Temple's bound by hand for the lowest Pᵉ level of charges −1, −1, +2 with masses 8, 1, 32

Particles 1, 2 and 3 have charges −1, −1, +2 and masses 8, 1, 32, and move in continuous space. With ħ = 1,
H = p₁²/16 + p₂²/2 + p₃²/64 − 2/r₁ − 2/r₂ + 1/r₁₂,
where r₁ and r₂ are measured from particle 3 and p₃ = −p₁ − p₂.
The Pᵉ sector has L = 1 and even parity. It has no s orbitals, so its continuum starts at E∞ = −3.2, the 2p energy of the pair (1, 3), whose reduced mass is 6.4. Enclose its lowest level E₁ with a single exponential, relative to the binding energy B = E∞ − E₁.

Bounds are rounded outwards (lower ones down, upper ones up). Gaps and the final percentages come from the printed numbers.

Removing the recoil. Particle 3's kinetic energy and a share of particle 1's attraction form a hydrogenic problem, with no s wave in this sector, so p₃²/64 − 0.4/r₁ ≥ −32 × 0.4²/8. That leaves an atom with a fixed centre:
H ≥ H′ = p₁²/16 + p₂²/2 − 1.6/r₁ − 2/r₂ + 1/r₁₂ − 0.64

The next level. Removing the positive term 1/r₁₂ lowers the first levels to −3.7 (2p2p), −3.422222… (2p3p), −3.325 (2p4p) and −3.28 (2p5p). On 2p2p, 2p3p and 2p4p, r₁₂ has the matrix D ≈ [2.5361, −0.87601, −0.36526; −0.87601, 6.2661, −1.8758; −0.36526, −1.8758, 11.509], and by Cauchy–Schwarz 1/r₁₂ is at least the operator that is D⁻¹ on them and 0 elsewhere (Bazley's projection). Adding D⁻¹ to their energies gives [−3.279419, 0.066015, 0.024107; 0.066015, −3.244086, 0.031129; 0.024107, 0.031129, −3.232273], with eigenvalues −3.33009, −3.25675 and −3.16894. 2p5p and the higher states stay put, so, rounding down, E₂ ≥ −3.28. With no level in between, (H − E₁)(H + 3.28) ≥ 0, which is Temple's E₁ ≥ ⟨H⟩ − σ²/(−3.28 − ⟨H⟩) for a state with ⟨H⟩ < −3.28 and variance σ².

An uncorrelated function. Take φ = A exp(−6.4r₁ − 0.45r₂), with wⱼ = xⱼ + iyⱼ, A = w₁z₂ − z₁w₂ and θᵢ the angle at particle i:
Hφ/φ ≈ −3.30441 − 1.0719/r₂ + 1/r₁₂ − 0.09 cos θ₃.
Here ⟨1/r₂⟩ = 0.225, ⟨1/r₁₂⟩ ≈ 0.22391 and ⟨cos θ₃⟩ = 0, so ⟨H⟩ ≈ −3.30441 − 0.24118 + 0.22391 = −3.32168, which rounds up to −3.3216. Also ⟨1/r₁₂²⟩ ≈ 0.066565, ⟨1/r₂²⟩ = 0.0675, ⟨1/(r₂r₁₂)⟩ ≈ 0.066678, ⟨cos² θ₃⟩ = 0.2 and ⟨cos θ₃/r₁₂⟩ ≈ 0.0050929. The covariances of 1/r₂, 1/r₁₂ and cos θ₃ are
[0.016875, 0.016298, 0; 0.016298, 0.016429, 0.0050929; 0, 0.0050929, 0.20000].
Weighted by the coefficients in Hφ/φ, the diagonal gives 0.019389 + 0.016429 + 0.001620 and the cross terms −0.035856, so σ² ≈ 0.001582. Subtracting 0.001582/0.0416 gives −3.3597 ≤ E₁ ≤ −3.3216.

A correlated function. Take φ = A exp(−6.4r₁ − 0.4r₂ − 0.05r₁₂):
Hφ/φ ≈ −3.283906 − 1.175/r₂ + 1.1125/r₁₂ − 0.04 cos θ₁ − 0.02 cos θ₂ − 0.08 cos θ₃.
Here ⟨1/r₂⟩ ≈ 0.224879, ⟨1/r₁₂⟩ ≈ 0.224035, ⟨cos θ₁⟩ ≈ 0.0621984, ⟨cos θ₂⟩ ≈ 0.995174 and ⟨cos θ₃⟩ ≈ 0.00777480, so ⟨H⟩ ≈ −3.283906 − 0.264233 + 0.249239 − 0.002488 − 0.019903 − 0.000622 = −3.321913, which rounds up to −3.3219. The covariances of 1/r₂, 1/r₁₂, cos θ₁, cos θ₂ and cos θ₃ are
[0.016825, 0.016298, 0.0050930, −9.6962e-4, −7.5751e-6; 0.016298, 0.016477, −5.9515e-5, −9.5224e-4, 0.0050930; 0.0050930, −5.9515e-5, 0.19951, −2.9757e-4, −0.19810; −9.6962e-4, −9.5224e-4, −2.9757e-4, 1.5455e-4, −3.0301e-4; −7.5751e-6, 0.0050930, −0.19810, −3.0301e-4, 0.20007].
Weighted by the coefficients in Hφ/φ, the diagonal gives 0.0232290 + 0.0203929 + 0.0003192 + 0.00000006 + 0.0012804 and the cross terms −0.0443055, so σ² ≈ 9.16e-4. Subtracting 9.16e-4/0.0419 gives −3.3438 ≤ E₁ ≤ −3.3219.

For scale, a separate calculation with 111 Hylleraas terms gives −3.32307927 ≤ E₁ ≤ −3.32307881, whose upper end gives B ≈ 0.123. These are several choices of exp(−αr₁ − βr₂ + γr₁₂), some tuned on a coarse grid:
choice | α, β, γ | E₁ ≤ | σ² | E₁ ≥ | gap/B
hydrogenic | 6.4, 0.9696…, 0 | −3.2101 | 0.0697 | none, as ⟨H⟩ > −3.28 | –
tuned for ⟨H⟩ at γ = 0 | 6.4, 0.5, 0 | −3.3225 | 0.00176 | −3.3640 | 0.34
tuned for Temple at γ = 0 | 6.4, 0.45, 0 | −3.3216 | 0.001582 | −3.3597 | 0.31
tuned for ⟨H⟩ | 6.4, 0.45, −0.05 | −3.3228 | 0.001056 | −3.3475 | 0.20
tuned for Temple | 6.4, 0.4, −0.05 | −3.3219 | 9.16e-4 | −3.3438 | 0.18
exact cusps | 6.4, 0.9696…, 4/9 | −3.3009 | 0.0588 | −6.12 | 23

One more term, ψ = (1 + t f) A exp(−6.4r₁ − 0.4r₂ − 0.05r₁₂), with t chosen for the lower bound:
f | t | E₁ ≤ | σ² | E₁ ≥ | gap/B
r₁₂² | −0.0011 | −3.3223 | 8.68e-4 | −3.3429 | 0.17
r₁r₂ cos θ₃ | 0.0033 | −3.3219 | 8.32e-4 | −3.3418 | 0.16
r₂² | 0.0046 | −3.3188 | 9.02e-4 | −3.3421 | 0.19
The table leaves out f = r₁₂, (r₁ − r₂)², r₁r₂, r₁, r₂ and (r₁₂ − r₂), each of which removes under 3% of the lower bound's error. For f = r₁r₂ cos θ₃, in Lehmann's form, E₁ ≥ −3.28 + ‖(H + 3.28)ψ‖²/⟨ψ|H + 3.28|ψ⟩ ≈ −3.28 − (0.0026725 − 0.049697t + 7.6184t²)/(0.041914 + 0.018544t − 2.9421t²), which at t = 0.0033 is at least −3.3418.

Measured from −3.32307881, that function's upper bound is 0.96% of B higher and its lower bound 15% lower, against 310% without repulsion. Bazley's small matrix itself gives E₁ ≥ −3.3301, which is 5.7% lower, and so beats every Temple bound from these one- and two-term functions.